The Neumann gap of a polyomino of 16 squares

· · · · A ·
B C · · D ·
· E F G H I
J K L · · ·
M N O · · ·
· P · · · ·

With ∂ψ/∂n = 0 on the boundary of these 16 unit squares, the continuum −∇² has λ₁ = 0. Bound λ₂. Where is its eigenfunction steepest?

Bounds are rounded outwards (lower ones down, upper ones up). Widths come from the printed bounds.

Let m be the mean of ψ on a square. Over adjacent pairs, Σ(m − m′)² ≤ ∫|∇ψ|², and the variance within the squares is at most ∫|∇ψ|²/π². Adding the variances between and within them gives 1/λ₂ ≤ 1/a + 1/π², where a is the gap of the squares' graph Laplacian.

Dropping KL, MN and NO leaves a tree. Join every pair of squares by its path. By Cauchy–Schwarz, 16/a is at most the largest total length of the paths through one link.

link | smaller side | sizes | each side's summed distances to it | total length
EF | BCEJKMNP | 8, 8 | 14, 16 | 8×8 + 8×14 + 8×16 = 304
FG | ADGHI | 5, 11 | 8, 25 | 5×11 + 11×8 + 5×25 = 268
EK | JKMNP | 5, 11 | 6, 27 | 5×11 + 11×6 + 5×27 = 256
GH | ADHI | 4, 12 | 4, 36 | 4×12 + 12×4 + 4×36 = 240
DH | AD | 2, 14 | 1, 49 | 2×14 + 14×1 + 2×49 = 140
JK | JM | 2, 14 | 1, 41 | 2×14 + 14×1 + 2×41 = 124
KN | NP | 2, 14 | 1, 41 | 2×14 + 14×1 + 2×41 = 124
CE | BC | 2, 14 | 1, 35 | 2×14 + 14×1 + 2×35 = 112
FL | LO | 2, 14 | 1, 35 | 2×14 + 14×1 + 2×35 = 112
AD | A | 1, 15 | 0, 63 | 15 + 63 = 78
JM | M | 1, 15 | 0, 55 | 15 + 55 = 70
NP | P | 1, 15 | 0, 55 | 15 + 55 = 70
HI | I | 1, 15 | 0, 51 | 15 + 51 = 66
BC | B | 1, 15 | 0, 49 | 15 + 49 = 64
LO | O | 1, 15 | 0, 49 | 15 + 49 = 64

So a ≥ 1/19 and λ₂ ≥ 0.0523. The full Laplacian has the diagonal (1, 1, 2, 2, 3, 3, 2, 3, 1, 2, 4, 3, 2, 4, 2, 1). With 0.107 taken off it, the pivots are 0.893, 0.893, 0.773, 0.773, 1.60, 2.27, 1.45, 0.911, −0.205, 1.89, 2.69, 2.32, 1.24, 2.23, 0.737, 0.0054. Only I's is negative, so a > 0.107 and λ₂ ≥ 0.105. From above, try a bilinear ψ with these corner values:

  ·   ·   ·   ·  24  24   ·
 −8  −8  −8   ·  22  22   ·
 −8  −8  −6   3  15  20  21
−10  −9  −6   0  13  19  21
−11 −10  −8  −8   ·   ·   ·
−11 −11 −10  −9   ·   ·   ·
  · −11 −11   ·   ·   ·   ·

Summed from A to P, ∫|∇ψ|² = (24 + 0 + 16 + 184 + 40 + 360 + 976 + 196 + 16 + 12 + 52 + 240 + 4 + 28 + 16 + 4)/6 = 1084/3, ∫ψ² = (19056 + 2304 + 2032 + 14128 + 1912 + 360 + 2650 + 10198 + 14770 + 3606 + 2476 + 1200 + 4162 + 3436 + 2764 + 4162)/36 = 22304/9 and ∫ψ = −5/4. Without its mean, ψ gives λ₂ ≤ 0.146. On triangles of diameter h, Crouzeix–Raviart elements with Liu's correction, and conforming linear ones, give these lower and upper bounds:

h | edges | lower | upper | width/upper | time
1 | 110 | 0.116 | 0.147 | 21% | 7 ms
1/2 | 412 | 0.124 | 0.137 | 9.5% | 10 ms
1/4 | 1592 | 0.1276 | 0.1323 | 3.6% | 30 ms
1/8 | 6256 | 0.1289 | 0.1308 | 1.5% | 0.2 s (also bounding λ₃ to λ₆)

As the last mesh also gives λ₃ ≥ 0.363, the level is simple. An accurate trial state spends these percentages of its kinetic energy in each square, uncertified:

 ·  ·  ·  ·  1  ·
<1  1  ·  ·  7  ·
 ·  3 20 39 13  1
 1  3  9  ·  ·  ·
<1  1  1  ·  ·  ·
 · <1  ·  ·  ·  ·

F, G and H take 72% of it, on 19% of the area.